A particle on a graph of six sites and seven bonds with two leads

A particle hops with amplitude −1 along the bonds 1–2, 2–3, 2–4, 3–4, 3–5, 4–5, 5–6, and along semi-infinite chains: one at site 4 and one at site 6. The graph's sites have energies ε, and the chains' sites 0. Is the bottom of the spectrum, E₀, a bound state below the band edge −2?
  (a) ε = (0, 0, 0, 0, 0, 0)
  (b) ε = (0, 1, 0, 0, 0, 0)
  (c) ε = (−1, 1, 0, −1, −1, 1)
  (d) ε = (0, 1, 1, 1, 0, 0)

Bounds are rounded outwards (lower ones down, upper ones up). Percentages come from the rounded numbers as printed.

(a) No hopping is positive, so for any positive ψ, H minus the ratios Hψ/ψ is a sum of squares. The least ratio is therefore a lower bound, even if ψ is not normalizable. Let ψ change by a factor x with each step out along a chain, where the ratio is then −x − 1/x. With x = 5/12 and ψ = (8, 22, 26, 29, 23, 10), Hψ on the graph is
  −22, −8 − 26 − 29 = −63, −22 − 29 − 23 = −74, −22 − 26 − 23 − 145/12 = −997/12, −26 − 29 − 10 = −65, −23 − 25/6 = −163/6
The least ratio is −997/348 there and −169/60 outside, so E₀ ≥ −997/348 ≥ −2.8650.

For an upper bound, take x = 2/5 and ψ = (2, 6, 7, 8, 6, 2). A chain at site i has the amplitudes ψᵢx, ψᵢx², …, which add ψᵢ²x²/(1 − x²) to the squared norm and −2ψᵢ²x/(1 − x²) to the energy. Over the chains Σψᵢ² = 68, so ⟨H⟩ = [−2(12 + 42 + 48 + 56 + 42 + 48 + 12) − 68·(20/21)]/[193 + 68·(4/21)] = −2456/865 ≤ −2.8393. As that is below −2, the particle binds.

Hence −2.8650 ≤ E₀ ≤ −2.8393, a gap of 3.1% of the trial state's binding energy (2.8393 − 2 = 0.8393). Numerically (uncertified) E₀ ≈ −2.8427, so the lower bound has 87% of the slack.

(b) With x = 4/9 and ψ = (6, 16, 25, 28, 23, 10), Hψ is
  −16, 16 − 6 − 25 − 28 = −43, −16 − 28 − 23 = −67, −16 − 25 − 23 − 112/9 = −688/9, −25 − 28 − 10 = −63, −23 − 40/9 = −247/9
The least ratio is −247/90 there and −97/36 outside, so E₀ ≥ −247/90 ≥ −2.7445.

For an upper bound, take x = 3/7 and ψ = (2, 5, 8, 9, 7, 3). Over the chains Σψᵢ² = 90, so ⟨H⟩ = [−2(10 + 40 + 45 + 72 + 56 + 63 + 21) + 25 − 90·(21/20)]/[232 + 90·(9/40)] = −2734/1009 ≤ −2.7096. As that is below −2, the particle binds.

Hence −2.7445 ≤ E₀ ≤ −2.7096, a gap of 4.9% of the trial state's binding energy (2.7096 − 2 = 0.7096). Numerically E₀ ≈ −2.7123, so the lower bound has 92% of the slack.

(c) With x = 1/3 and ψ = (3, 6, 9, 13, 11, 3), Hψ is
  −3 − 6 = −9, 6 − 3 − 9 − 13 = −19, −6 − 13 − 11 = −30, −13 − 6 − 9 − 11 − 13/3 = −130/3, −11 − 9 − 13 − 3 = −36, 3 − 11 − 1 = −9
The least ratio is −10/3 there and −10/3 outside, so E₀ ≥ −10/3 ≥ −3.3334.

For an upper bound, take x = 1/3 and ψ = (2, 4, 6, 9, 7, 2). Over the chains Σψᵢ² = 85, so ⟨H⟩ = [−2(8 + 24 + 36 + 54 + 42 + 63 + 14) − 4 + 16 − 81 − 49 + 4 − 85·(3/4)]/[190 + 85·(1/8)] = −5278/1605 ≤ −3.2884. As that is below −2, the particle binds.

Hence −3.3334 ≤ E₀ ≤ −3.2884, a gap of 3.5% of the trial state's binding energy (3.2884 − 2 = 1.2884). Numerically E₀ ≈ −3.2923, so the lower bound has 91% of the slack.

(d) With x = 3/5 and ψ = (8, 18, 23, 27, 30, 18), Hψ is
  −18, 18 − 8 − 23 − 27 = −40, 23 − 18 − 27 − 30 = −52, 27 − 18 − 23 − 30 − 81/5 = −301/5, −23 − 27 − 18 = −68, −30 − 54/5 = −204/5
The least ratio is −34/15 there and −34/15 outside, so E₀ ≥ −34/15 ≥ −2.2667.

For an upper bound, take x = 3/5 and ψ = (2, 4, 5, 6, 7, 4). Over the chains Σψᵢ² = 52, so ⟨H⟩ = [−2(8 + 20 + 24 + 30 + 35 + 42 + 28) + 16 + 25 + 36 − 52·(15/8)]/[146 + 52·(9/16)] = −1578/701 ≤ −2.2510. As that is below −2, the particle binds.

Hence −2.2667 ≤ E₀ ≤ −2.2510, a gap of 6.3% of the trial state's binding energy (2.251 − 2 = 0.251). Numerically E₀ ≈ −2.2537, so the lower bound has 83% of the slack.